Delsarte–Yudin bounds for 9 axes on ℝP³ with the double-Gaussian potential exp(−3r²) − 0.25 exp(−0.75r²)

N = 9 undirected axes in ℝ⁴ act as classical particles. Two at an angle θ have the distance r = sin θ. (As unit quaternions they are orientations of a rigid body, and θ is half the rotation angle.) The energy E sums exp(−3r²) − 0.25 exp(−0.75r²) over all 36 pairs, and E₀ is its minimum. Particles may coincide.

Bounds are rounded outwards (lower ones down, upper ones up). Gaps and the slack on the trial come from the printed bounds.

Write exp(−3r²) − 0.25 exp(−0.75r²) as f(t), with t = cos²θ. The zonal polynomials of ℝP³ are P₁ = (4t − 1)/3, P₂ = (16t² − 12t + 1)/5, P₃ = (64t³ − 80t² + 24t − 1)/7, P₄ = (256t⁴ − 448t³ + 240t² − 40t + 1)/9, P₅ = (1024t⁵ − 2304t⁴ + 1792t³ − 560t² + 60t − 1)/11, … By the addition theorem, each structure factor S_k = 1 + (2/9) Σ_pairs P_k(t) is a sum of squares. For h = Σ c_k P_k,
E = 40.5 c₀ − 4.5 h(1) + Σ_pairs (f − h) + 4.5 Σ_(k≥1) c_k S_k,
so E₀ ≥ 40.5 c₀ − 4.5 h(1) if h ≤ f and c₁, c₂, … ≥ 0. Numerically f = 0.00326 + 0.342 P₁ + 0.272 P₂ + 0.102 P₃ + 0.0252 P₄ + 0.00467 P₅ + 0.000694 P₆ + (8.62×10⁻⁵) P₇ + (9.19×10⁻⁶) P₈ + … No coefficient with 1 ≤ k ≤ 20 is below −10⁻⁵.

Linear programs find h, and interval arithmetic proves h ≤ f. The dual optimum (uncertified) gives a particle w partners at each contact point t, and its first negative S_k shows the least degree worth trying next.
degree | t (w) with w ≥ 0.01 | f(t) | lower bound | next S_k ≤ −0.002 (k ≤ 20) | seconds
1 | 0.156 (8) | −0.053 | −1.9158 | – | 0.07

The best of 300 descents has, numerically, 2 kinds of site (6 + 3). Its pairs lie at t = 0.073 (×3), 0.075 (×6), 0.129 (×3), 0.171 (×6), 0.199 (×12), 0.208 (×6), where f = −0.06279, −0.06257, −0.05679, −0.05117, −0.04658, −0.04505 (at the unrounded t). Its S_k start 0.028, 0.27, 2.0, 0.37, 1.1, 1.3, 0.72, 1.1. Its verified energy gives −1.9158 ≤ E₀ ≤ −1.8704. Random positions average 0.118, so the correlation energy (the amount that the upper bound saves) is 1.988. Relative to the correlation energy, the gap is 2.3% at degree 1.

A short certificate is exactly
h = −0.0403 + 0.104 P₁,
with h ≤ f proved on 8 subintervals. It has h(1) = 0.0637 against f(1) = 0.75, so E₀ ≥ −1.9188. Its slack on the trial is 0.0484. From unrounded values, S₁ supplies 27.5% of that. The table shares out the rest, assigning the trial's pairs to the nearest local minimum of f − h.
t | P₁ | f | h | pairs | share of slack
0.156 | −0.125 | −0.0532 | −0.0533 | 36 | 72.5%

The same h gives E₀ ≥ −0.02015N² − 0.03185N for every N.
N | lower | upper
7 | −1.2103 | −1.1789
8 | −1.5444 | −1.5058
9 | −1.9188 | −1.8704
10 | −2.3335 | −2.2990
11 | −2.789 | −2.640